Is the ground state in a magnetic field rotationally symmetric?

(a) A particle in the plane has H = −∇² − BL + B²r²/4 + v, with L its angular momentum, B = 4 and v = 2r⁶ − r². Let E(m) be its lowest energy with L = m. Without a field the ground state has m = 0. Prove or refute that it still has.
(b) As in (a), with v = 2r⁶ − 8r².
(c) As in (a), with v = 2r⁶ − 16r².

Bounds are rounded outwards (lower ones down, upper ones up). Differences and percentages come from the rounded numbers as printed.

(a) For ψ = rᵐe^(imθ)f(r) with m ≥ 0, f is a radial function in 2m + 2 dimensions with V = v + B²r²/4 − mB, and E(−m) = E(m) + 2mB.

For m = 0, V = 2r⁶ + 3r². The state ψ = e^(−ar²/2) has ⟨rⁿ⁺²⟩/⟨rⁿ⟩ = (n + 2)/(2a), and kinetic energy a. So ⟨H⟩ = a + 12/a³ + 3/a, which has a minimum near a = 2.77, and a = 3 gives E(0) ≤ 3 + 4/9 + 1 = 40/9 < 4.45.

For m = 1, V = 2r⁶ + 3r² − 4. For real W(r), integrating ‖f′ + Wf‖² by parts gives H = A†A + U, with A = d/dr + W and U = V + div W − W², where div W = W′ + 3W/r (it is enough to treat f that vanish near r = 0). As A†A ≥ 0, E(1) ≥ inf U, and a number lies under U if the difference can be written with no negative term. With W = br³ + ar, U = (2 − b²)r⁶ − 2abr⁴ + (−a² + 6b + 3)r² + 4a − 4, and inf U is largest near a = 2.33 and b = 0.667. For W = 2r³/3 + 7r/3,
  div W = 4r² + 28/3 and W² = 4r⁶/9 + 28r⁴/9 + 49r²/9
  U = 14r⁶/9 − 28r⁴/9 + 14r²/9 + 16/3
  U − 16/3 = 14r⁶/9 − 28r⁴/9 + 14r²/9 = (14/9)r²(r² − 1)² ≥ 0
so E(1) ≥ 16/3 > 5.33.

With the same W, each further unit of m adds 2W/r − B = 4r²/3 + 2/3 to U. So the bound holds for every m ≥ 1, and the claim is true here.

Uncertified, the levels for m = 0 to 2 are 4.341, 5.576 and 7.622. The proved E(1) − E(0) ≥ 5.33 − 4.45 = 0.88 is 71% of the numerical difference.

(b) For m = 1, V = 2r⁶ − 4r² − 4. Take f = (1 + 3r²)φ with φ = e^(−2r²), so that f′/φ = 2r − 12r³. Averaging over the normalized φ², ⟨rⁿ⁺²⟩/⟨rⁿ⟩ = (n + 4)/8, so ⟨r²⟩ = 1/2, ⟨r⁴⟩ = 3/8, ⟨r⁶⟩ = 3/8, ⟨r⁸⟩ = 15/32 and ⟨r¹⁰⟩ = 45/64. Then
  norm = ⟨9r⁴ + 6r² + 1⟩ = 27/8 + 3 + 1 = 59/8
  kinetic = ⟨144r⁶ − 48r⁴ + 4r²⟩ = 54 − 18 + 2 = 38
  potential = ⟨18r¹⁰ + 12r⁸ − 34r⁶ − 60r⁴ − 28r² − 4⟩ = 405/32 + 45/8 − 51/4 − 45/2 − 14 − 4 = −1119/32
and E(1) ≤ (38 − 1119/32)/(59/8) = 97/236 < 0.42.

For m = 0, V = 2r⁶ − 4r². For real W(r), integrating ‖ψ′ + Wψ‖² by parts gives H = A†A + U, with A = d/dr + W and U = V + div W − W², where div W = W′ + W/r (it is enough to treat ψ that vanish near r = 0). As A†A ≥ 0, E(0) ≥ inf U, and a number lies under U if the difference can be written with no negative term. With W = br³ + ar, U = (2 − b²)r⁶ − 2abr⁴ + (−a² + 4b − 4)r² + 2a, and inf U is largest near a = 0.475 and b = 1.22. For W = 6r³/5 + 12r/25,
  div W = 24r²/5 + 24/25 and W² = 36r⁶/25 + 144r⁴/125 + 144r²/625
  U = 14r⁶/25 − 144r⁴/125 + 356r²/625 + 24/25
  U − 117/125 = 14r⁶/25 − 144r⁴/125 + 356r²/625 + 3/125 = (14/25)r²(r² − 21/20)² + (3/125)(r² − 1)² + r²/5000 ≥ 0
so E(0) ≥ 117/125 > 0.93.

So the claim is false. Uncertified, the levels for m = 0 to 3 are 1.044, 0.295, 0.810 and 2.307. The proved E(0) − E(1) ≥ 0.93 − 0.42 = 0.51 is 68% of the numerical difference.

(c) For m = 2, V = 2r⁶ − 12r² − 8. Take f = φ = r² e^(−2r²), so that f′/φ = 2/r − 4r. Averaging over the normalized φ², ⟨rⁿ⁺²⟩/⟨rⁿ⟩ = (n + 10)/8, so ⟨1/r²⟩ = 1, ⟨r²⟩ = 5/4 and ⟨r⁶⟩ = 105/32. Then
  kinetic = ⟨16r² − 16 + 4/r²⟩ = 20 − 16 + 4 = 8
  potential = ⟨2r⁶ − 12r² − 8⟩ = 105/16 − 15 − 8 = −263/16
and E(2) ≤ 8 − 263/16 = −135/16 < −8.43.

For m = 0, V = 2r⁶ − 12r². With W = br² + ar, U = 2r⁶ − b²r⁴ − 2abr³ − (a² + 12)r² + 3br + 2a, and inf U is largest near a = −3.25 and b = 3.52. For W = 7r²/2 − 7r/2,
  div W = 21r/2 − 7 and W² = 49r⁴/4 − 49r³/2 + 49r²/4
  U = 2r⁶ − 49r⁴/4 + 49r³/2 − 97r²/4 + 21r/2 − 7
  U + 7 = 2r⁶ − 49r⁴/4 + 49r³/2 − 97r²/4 + 21r/2 = r(r − 1)²[(r − 1)²(2r + 6) + 2r² + 15r/4] + 2r(r − 3/2)² ≥ 0
so E(0) ≥ −7.

So the claim is false. Uncertified, the levels for m = 0 to 4 are −5.478, −7.995, −8.930, −8.694 and −7.496. The proved E(0) − E(2) ≥ −7 + 8.43 = 1.43 is 41% of the numerical difference.